Certified correlations of the spin-(2, ½, 2) Heisenberg double comb

Each cell n ∈ ℤ has spins aₙ, bₙ and cₙ of lengths 2, ½ and 2 (ħ = 1), and

H = Σₙ [bₙ·bₙ₊₁ + 0.5 (aₙ·bₙ + bₙ·cₙ)].

Bound the mean of O = bₙ·bₙ₊₁, averaged over n, in every ground state, and then other correlations.

Bounds are rounded outwards (lower ones down, upper ones up). Widths come from the printed bounds.

The spectrum of O runs from −0.75 to 0.25. A matrix-product state of bond dimension χ = 48 has energy at most U = −1.4758 per cell. A ground state of H is a trial state for H + tΣₙO, so if that operator's energy is at least L(t), then t⟨O⟩ ≥ L(t) − U.

For t = 2, that operator is the sum of the translates of

K = 3 b₁·b₂ + 0.5 a₂·b₂ + 0.5 b₁·c₁.

For total spin 0, with b₁ + c₁ of length 3/2 or 5/2, the matrix is [[−39/20, 3√6/5], [3√6/5, −1/20]]. The lowest sectors of K begin at −2.75 for total spin 0, −2.716 for 1 and −2.645 for 2. So ⟨O⟩ ≥ (−2.75 + 1.4758)/2 ≥ −0.638.

For t = −1, take

K = 0.5 a₁·b₁ + 0.5 b₁·c₁.

The cluster also holds a₂ and b₂, which this operator leaves free but the sectors count. The lowest sectors of K begin at −1.25 for total spin 1, −1.25 for 2, −1.25 for 3, −1.25 for 4, −1.25 for 5 and −1.25 for 6. So ⟨O⟩ ≤ (−1.25 + 1.4758)/(−1) ≤ −0.225.

Averaged over translations, any state's density matrix on the consecutive sites b₁, c₁, a₂, b₂, c₂, a₃, b₃ (written b₁…b₃) has equal marginals on its first and last four spins. Minimizing the energy over all such matrices, at round values of t picked with hindsight from the optimization below, gives:

t | L(t) | ⟨O⟩
−1 | −1.251 | ≤ −0.224
−0.5 | −1.362 | ≤ −0.227
−0.2 | −1.4418 | ≤ −0.170
0.5 | −1.660 | ≥ −0.369
1 | −1.835 | ≥ −0.360
2 | −2.216 | ≥ −0.371

With t optimized for each side, and shown rounded, the interval closes as follows. Each row rests on separate certificates, which are not printed. Widths are fractions of the operator's spectral range.

best cluster tried of each length, by L(0) | L(0) | best t (lower, upper) | ⟨O⟩ | width | time
b₁…b₂ | −1.75001 | 2.46, −1.0 | −0.635 to 0.025 | 66% | 0.5 s
a₁…b₂ | −1.555 | 1.1, −0.847 | −0.569 to −0.228 | 34% | 0.2 s
a₁…c₂ | −1.555 | 1.1, −0.847 | −0.569 to −0.228 | 34% | 0.6 s
b₁…b₃ | −1.50001 | 0.91, −0.67 | −0.359 to −0.232 | 13% | 3 s

Without any U, b₁…b₃ allows −0.501 to 0.25; with U = −1.24999 (χ = 1), −0.447 to 0.001; with U = −1.4658 (χ = 2), −0.369 to −0.218; with U = −1.4699 (χ = 4), −0.365 to −0.224.

The same method bounds other means. The last two columns, from the density matrix that gives L(0) and from the trial state, are uncertified.

operator | spectral range | proved on b₁…b₃ | width | at L(0) | trial state
bₙ·bₙ₊₁ | 1 | −0.359 to −0.232 | 13% | −0.300 | −0.276
aₙ·bₙ | 2.5 | −1.330 to −1.041 | 12% | −1.200 | −1.199
cₙ·aₙ₊₁ | 10 | −5.331 to −3.766 | 16% | −4.800 | −4.255
(cₙ·aₙ₊₁)² | 36 | 18.122 to 29.135 | 31% | 24.800 | 21.341
aₙ·cₙ | 10 | 3.612 to 4 | 3.9% | 4.000 | 4.000
bₙ·aₙ₊₁ | 2.5 | 0.851 to 1 | 6.0% | 1.000 | 0.914
aₙ·aₙ₊₁ | 10 | −5.365 to −3.328 | 20% | −4.800 | −4.254
cₙ·aₙ₊₂ | 10 | 2.103 to 4 | 19% | 4.000 | 3.728
bₙ·aₙ₊₂ | 2.5 | −1.328 to −0.505 | 33% | −1.200 | −0.817

These averages over n have consequences. The spins aₙ and bₙ are entangled for at least some n, as −1.041 < −1, the limit for separable states.